Is there a gap in the truncated ν = 1/3 Haldane pseudopotential on a thin cylinder?

Spinless fermions fill an infinite row of Landau orbitals, at any filling, with H = Σ(nᵢnᵢ₊₂ + κqᵢ†qᵢ), qᵢ = cᵢ₊₁cᵢ₊₂ − λcᵢcᵢ₊₃, κ = 1/4 and λ = 1/4. Each nᵢnᵢ₊₂ is shared equally by the two four-site terms that contain it. In occupation numbers H = Σhᵢ, where hᵢ acts on 4 consecutive sites as (17/64)P₁ + (1/2)P₂ + (3/4)P₃ + (33/64)P₄ + (81/64)P₅, with orthogonal projectors on
P₁: 4|0110⟩ − |1001⟩
P₂: the span of |0101⟩, |1010⟩
P₃: the span of |0111⟩, |1110⟩
P₄: the span of |1011⟩, |1101⟩
P₅: |1111⟩
Bound Δ, the infimum of the positive spectrum over all finite defects and domain walls between zero-energy states.

All bounds are rounded outwards (lower ones down, upper ones up). The percentage width comes from the printed bounds, as does the percentage after “at least”, which is rounded down.

The moves conserve the count N(1). Up to period 3, the repeating pattern on which no term acts is 0.

Upper bounds. H maps a finite defect in such patterns only to other shapes and positions of it, and any positive level among these is at least Δ. A search of hundreds of defects for low levels gave these examples:
- …000 100011 000…, …000 1001001 000… and …000 110001 000… form a closed class, which stays in place. On it 32H = [[8,−2,0], [−2,1,−2], [0,−2,8]]. Here there is 1 zero mode, and the next level is 1/4.
- …000 11000011 000…, …000 100100011 000…, …000 110001001 000…, …000 1001001001 000… and …000 1000110001 000… form a closed class, which stays in place. On it 64H = [[32,−4,−4,0,0], [−4,17,0,−4,0], [−4,0,17,−4,0], [0,−4,−4,3,−4], [0,0,0,−4,16]]. Here there is 1 zero mode, and the next level is at most 0.2442, a root of 8192x³ − 8704x² + 2886x − 305.
- …000 1100011 000…, …000 10010011 000…, …000 11001001 000…, …000 10001101 000…, …000 10110001 000… and …000 100101001 000… form a closed class, which stays in place. On it 64H = [[32,−4,−4,0,0,0], [−4,18,0,−4,0,−4], [−4,0,18,0,−4,−4], [0,−4,0,81,0,0], [0,0,−4,0,81,0], [0,−4,−4,0,0,66]]. Here the lowest level is at most 0.2379.

On 5 sites, h₁+h₂ splits the strings on which it acts into connected classes:
00101 (and 1 more with this spectrum): 1/2
00110 01001 (and 1 more with this spectrum): [[16,−4], [−4,1]]/64, eigenvalues 0, 17/64
00111 (and 1 more with this spectrum): 3/4
01010 (and 1 more with this spectrum): 1
01011 (and 1 more with this spectrum): 65/64
01101 10011 (and 1 more with this spectrum): [[49,−4], [−4,1]]/64, characteristic polynomial 4096x² − 3200x + 33, eigenvalues (25 − 4√37)/64, (25 + 4√37)/64
01110: 3/2
01111 (and 1 more with this spectrum): 129/64
10111 (and 1 more with this spectrum): 81/64
11011: 33/32
11111: 81/32

On 7 sites, h₁+h₂+h₃+h₄ has these lowest classes:
0000101 (and 3 more with this spectrum): 1/2
0000110 0001001 (and 3 more with this spectrum): [[16,−4], [−4,1]]/64, eigenvalues 0, 17/64
0000111 (and 3 more with this spectrum): 3/4
0001101 0010011 (and 1 more with this spectrum): [[49,−4], [−4,1]]/64, characteristic polynomial 4096x² − 3200x + 33, eigenvalues (25 − 4√37)/64, (25 + 4√37)/64
0010110 0011001 0100101 (and 1 more with this spectrum): [[81,−4,0], [−4,17,−4], [0,−4,33]]/64, eigenvalues 0.247, 0.530, 1.27
0011010 0100110 0101001 (and 1 more with this spectrum): [[81,−4,0], [−4,17,−4], [0,−4,65]]/64, eigenvalues 0.257, 1.02, 1.27
0011011 0100111 (and 1 more with this spectrum): [[82,−4], [−4,49]]/64, characteristic polynomial 2048x² − 4192x + 2001, eigenvalues 0.758, 1.29
0101101 0110011 1001011 (and 1 more with this spectrum): [[114,−4,0], [−4,17,−4], [0,−4,66]]/64, eigenvalues 0.258, 1.04, 1.78
0110001 1000110 1001001: [[8,0,−2], [0,8,−2], [−2,−2,1]]/32, eigenvalues 0, 1/4, 9/32
0110101 1001101 1010011 (and 1 more with this spectrum): [[113,−4,0], [−4,50,−4], [0,−4,33]]/64, eigenvalues 0.502, 0.791, 1.77

A short certificate, checked exactly, is M = 0.25{h₁,h₂} + 0.47{h₂,h₃} + 0.28{h₃,h₄} + 0.5{h₁,h₃} + 0.5{h₂,h₄} + {h₁,h₄} + ΣᵢΣ_P aᵢ(P) g(P) Pᵢ ≥ 0, where h = Σg(P) P:
projector | g | a₁, a₂, a₃, a₄ | g − Σa
P₁ | 17/64 | 0.04, 0.02, 0.02, 0.04 | 0.145625
P₂ | 1/2 | 0.4, −0.2, −0.2, 0.36 | 0.14
P₃ | 3/4 | 0.5, −0.2, −0.2, 0.51 | 0.14
P₄ | 33/64 | 0.5, −0.35, −0.3, 0.52 | 0.145625
P₅ | 81/64 | 1.1, −0.6, −0.6, 1.22 | 0.145625
The anticommutators have total weight 1 at each distance up to 3, as in H², and farther terms commute and have products ≥ 0. So the translates of M add up to at most H² − 0.14H, and Δ ≥ 0.14. On the tightest classes of connected states on which a term acts, M is
0000101 (and 1 more with this spectrum): 9/50
0000110 0001001 (and 1 more with this spectrum): [[16,−4], [−4,1]]/1600, eigenvalues 0, 17/1600
0001100 0010010 (and 1 more with this spectrum): [[16,−4], [−4,1]]/3200, eigenvalues 0, 17/3200
0001101 0010011: eigenvalues 6.85×10⁻⁶, 0.346
0010100: 7/200
0010110 0011001 0100101: eigenvalues 0.00165, 0.188, 0.203
0011010 0100110 0101001: eigenvalues 0.000514, 0.259, 0.425
0101100 0110010 1001010: eigenvalues 0.000133, 0.254, 0.404
0101101 0110011 1001011: eigenvalues 0.00488, 0.345, 1.52
0110001 1000110 1001001: eigenvalues 0, 39/6400, 0.0156
0110100 1001100 1010010: eigenvalues 0.000940, 0.168, 0.210
1010110 1011001 1100101: eigenvalues 0.184, 0.338, 1.04
1011000 1100100: eigenvalues 0.0000478, 0.328
1011010 1100110 1101001: eigenvalues 0.00431, 0.320, 1.53

Lower bounds. Let εₘ be the least nonzero level of m consecutive terms with open ends. Terms more than 3 apart commute, so their products are ≥ 0, and ‖h‖ ≤ 81/64. Squaring the block and adding its translates, as Knabe did, then gives Δ ≥ (mεₘ − 3² × 81/64)/(m − 3), which no length below makes positive. More flexibly, a semidefinite program makes Σᵢⱼhᵢhⱼ/(m − |i − j|) − γΣhᵢ/m + Y⊗1 − 1⊗Y ≥ 0 on the block, where Y acts on the excited states of m − 1 terms, within each class of strings that they connect. Over all translates Y cancels and only distant products are missing, so H² ≥ γH and Δ ≥ γ.
m | largest matrix | εₘ ≥ | in the class of | unknowns in Y | γ | seconds
4 | 3 | 0.0104 | 0001101 | 58 | 0.202 | 0.3
5 | 6 | 0.00981 | 01100011 | 138 | 0.223 | 0.6
6 | 6 | 0.00981 | 001100011 | 327 | 0.2321 | 1
7 | 10 | 0.00981 | 0001100011 | 760 | 0.2333 | 4
8 | 10 | 0.00981 | 00001100011 | 1756 | 0.2352 | 9
9 | 20 | 0.00981 | 000001100011 | – | not run | 2

What mattered at m = 8. Each version of that inequality is limited by a worst block state (uncertified), whose products at distance 0, 1, … add up to about the best γ, in units of its energy. With Y = 0 it has 18, 32, ≈0, <1, <1, ≈0, 32, 18% of its energy on successive terms (averaged over degenerate states), whereas Y forces equal shares.
version | % of its energy in the leading parts of h | products by distance | γ
Y = 0 | P₁: 65, P₄: 35 | 0.354, −0.391, ≈0, −0.003, ≈0, ≈0, ≈0, ≈0 | none
no products beyond distance 3 | P₁: 92, P₂: 7, P₄: 1 | 0.285, 0.022, −0.032, −0.047 | 0.2283
full | P₁: 99, P₂: 1, the rest: <1 | 0.267, 0.003, −0.003, −0.032, ≈0, ≈0, 0.0002, 0.0002 | 0.2352

So 0.2352 ≤ Δ ≤ 0.2379, a width of 1.1% of the upper bound. The level ε₉ ≤ 0.00982, with 17, 33, ≈0, ≈0, <1, ≈0, ≈0, 33, 17% of its energy on successive terms (averaged over its degenerate states), lies at least 95% below Δ: the ends put it inside the bulk gap.